Two bosons on a ring with a lattice of two wells

Two bosons (ħ = m = 1) move in the continuum on a ring of circumference 6, with −3 ≤ x ≤ 3, in the potential v(x) = −cos(πx/1.5). They have the Rydberg-dressed repulsion w(r) = 2/[1 + r⁶] along the chord r = (6/π)|sin(πΔx/6)|. E is the lowest level without flux. What does a flux Φ of half a quantum do?

Bounds, including those on w and one-particle levels, are rounded outwards (lower ones down, upper ones up). Gaps come from the printed numbers.

The lowest one-particle levels are:
Φ | orbital | free wavenumber | energy to first order in v | certified at least
0 | 1 | 0 | 0 + 0 | −0.211
0 | 2, 3 | ±(1/3)π | 0.548 + 0 ± 0.500 | −0.003, 0.984
0 | 4, 5 | ±(2/3)π | 2.193 + 0 ± 0 | 2.155, 2.365
½ | 1, 2 | ±(1/6)π | 0.137 + 0 ± 0 | −0.124, −0.124
Dropping w gives E ≥ −2 × 0.211 = −0.422, and w ≥ w(6/π) ≥ 0.040 raises that to −0.382.

A preliminary trial state gives E ≤ −0.14. Bazley's inequality w ≥ P[P(w + c)⁻¹P]⁻¹P − c holds for any projection P and shift c > 0. If P keeps the orbital products with energy under the cutoff −0.14 + c, all others stay at or above −0.14, and a finite matrix gives the bound. For the orbitals (1,1) alone, ⟨w⟩ ≈ 0.818 would become 1/0.6742 − 1 ≈ 0.483 at c = 1. The cutoff 0.86 keeps (1,1), (1,2), (1,3) and (2,2), where 1/(w + 1) ≈ [[0.674, 0, 0, −0.245], [0, 0.425, 0, 0], [0, 0, 0.587, 0], [−0.245, 0, 0, 0.662]]. From unrounded entries and orbital energies, H becomes [[0.292, 0, 0, 0.633], [0, 1.141, 0, 0], [0, 0, 1.479, 0], [0.633, 0, 0, 0.739]], which gives −0.156. The final trial state's main configurations in the first eight orbitals have these uncertified weights.
orbitals | energy | in that matrix's lowest state | in the final trial state
(1,1) | −2 × 0.211 = −0.422 | 0.6664 | 0.6590
(2,2) | −2 × 0.003 = −0.006 | 0.3336 | 0.3360
(3,3) | 2 × 0.984 = 1.968 | left out | 0.0040
(1,5) | −0.211 + 2.365 = 2.154 | left out | 0.0010
all others | – | under 0.0005 | under 0.0005

Rayleigh–Ritz gives upper bounds, and gaps are relative to w's effect, 0.277.
c | cutoff | states | lower | upper | gap | time
1 | 0.86 | 4 | −0.156 | −0.127 | 10% | 20 ms
3 | 2.86 | 10 | −0.1456 | −0.1444 | 0.43% | 20 ms
10 | 9.86 | 31 | −0.14490 | −0.14450 | 0.14% | 20 ms
30 | 29.86 | 94 | −0.1448337 | −0.1448306 | 0.0011% | 30 ms
So −0.1448337 ≤ E ≤ −0.1448306. The trial state has ⟨w⟩ ≈ 0.124 and largest natural occupations 1.320, 0.672, 0.008, under 0.001.

The same method encloses the other state.
state | bound without w | main orbitals and weight | lower | upper | minus E
lowest level at Φ = ½ | −0.248 | degenerate | −0.1143933 | −0.1143906 | [0.0304373, 0.0304431]
The flux raises the ground state by between 0.0304373 and 0.0304431.

Other repulsions give:
w | ground state at Φ = 0 | at Φ = ½ | shift
0.2/[1 + r⁶] | [−0.35181, −0.35180] | [−0.22927, −0.22926] | [0.12253, 0.12255]
0.5/[1 + r⁶] | [−0.28486, −0.28485] | [−0.20613, −0.20612] | [0.07872, 0.07874]
1/[1 + r⁶] | [−0.22058, −0.22056] | [−0.17215, −0.17214] | [0.04841, 0.04844]
3/[1 + r⁶] | [−0.08901, −0.08900] | [−0.06422, −0.06420] | [0.02478, 0.02481]